Inner projections for two particles in a three-dimensional trap, with Lorentzian repulsion

Two particles in ℝ³ have H = ½(p₁² + p₂² + r₁² + r₂²) + V in oscillator units, with V = 10/(1 + r²) at distance r. E is the lowest level with relative angular momentum 4 (as for bosons) and an unexcited centre of mass.

Bounds are rounded outwards (lower ones down, upper ones up). Gaps come from the printed numbers.

Write the state as f(r) times the free r⁴ exp(−r²/4). On f, H = 7 + K + V, and means ⟨…⟩ have the weight r¹⁰ exp(−r²/2). Here Krᵏ = k rᵏ − k(k + 9) rᵏ⁻², so Kr² = −22 + 2r² and Kr³ = −36r + 3r³. Its levels are 0, 2, 4, … ⟨Krᵏ⟩ = 0 and ⟨r⟩ = μ = (256/63)√(2/π) ≈ 3.242198 give ⟨r²⟩ = 11, ⟨r³⟩ = 12μ, ⟨r⁴⟩ = 143, ⟨r⁵⟩ = 168μ, ⟨r⁶⟩ = 2145, ⟨r⁷⟩ = 2688μ and ⟨r⁸⟩ = 36465.

Schwarz's inequality gives V ≥ |g⟩⟨g|/⟨g²/V⟩ for any g. Choosing g = (K − ε)f makes this weaker repulsion solvable: it lifts as many of K's levels above ε as the quadratic form G = ⟨fg⟩ + ⟨g²/V⟩ has negative directions. Try f = 1, with Kf = 0 and 1/V = (1 + r²)/10:
⟨(1 + r²)f²⟩ = ⟨1 + r²⟩ = 1 + 11 = 12.
So G = (6/5)ε² − ε, negative from 0 to 0.833. Hence E − 7 ≥ 0.833.

At ε = 0.906, one level must be lifted:
f = 1 + 0.15r² − 0.013r³
g = −4.206 + 0.468r + 0.1641r² − 0.027222r³
⟨fg⟩ ≈ ⟨−4.206 + 0.468r − 0.4668r² + 0.097656r³ + 0.018531r⁴ − 0.0062166r⁵ + 0.000353886r⁶⟩ ≈ −4.00111
⟨g²/V⟩ ≈ ⟨1.76904 − 0.393682r + 1.65291r² − 0.355423r³ − 0.115994r⁴ + 0.0373655r⁵ + 0.000219006r⁶ − 0.000893426r⁷ + 0.0000741037r⁸⟩ ≈ 3.99761.
G ≈ −0.00350 < 0, so E − 7 ≥ 0.906. Bazley's projection on 1, 2, 4, 8 and 16 of K's eigenfunctions gives 0.833, 0.8990, 0.90718, 0.907731 and 0.90774865.

Building f from the first n of 1, r², r³, …, with Rayleigh–Ritz in the same, encloses E − 7. Gaps are relative to V's shift of this level, about 0.908.
n | lower | upper | gap | time
2 | 0.899 | 0.911 | 1.3% | 8 ms
3 | 0.9068 | 0.9080 | 0.13% | 50 ms
4 | 0.90764 | 0.90777 | 0.014% | 20 ms
6 | 0.9077478 | 0.9077490 | 0.00013% | 20 ms
8 | 0.9077488660 | 0.9077488702 | 4.6×10⁻⁷% | 30 ms
So 7.9077488660 ≤ E ≤ 7.9077488702.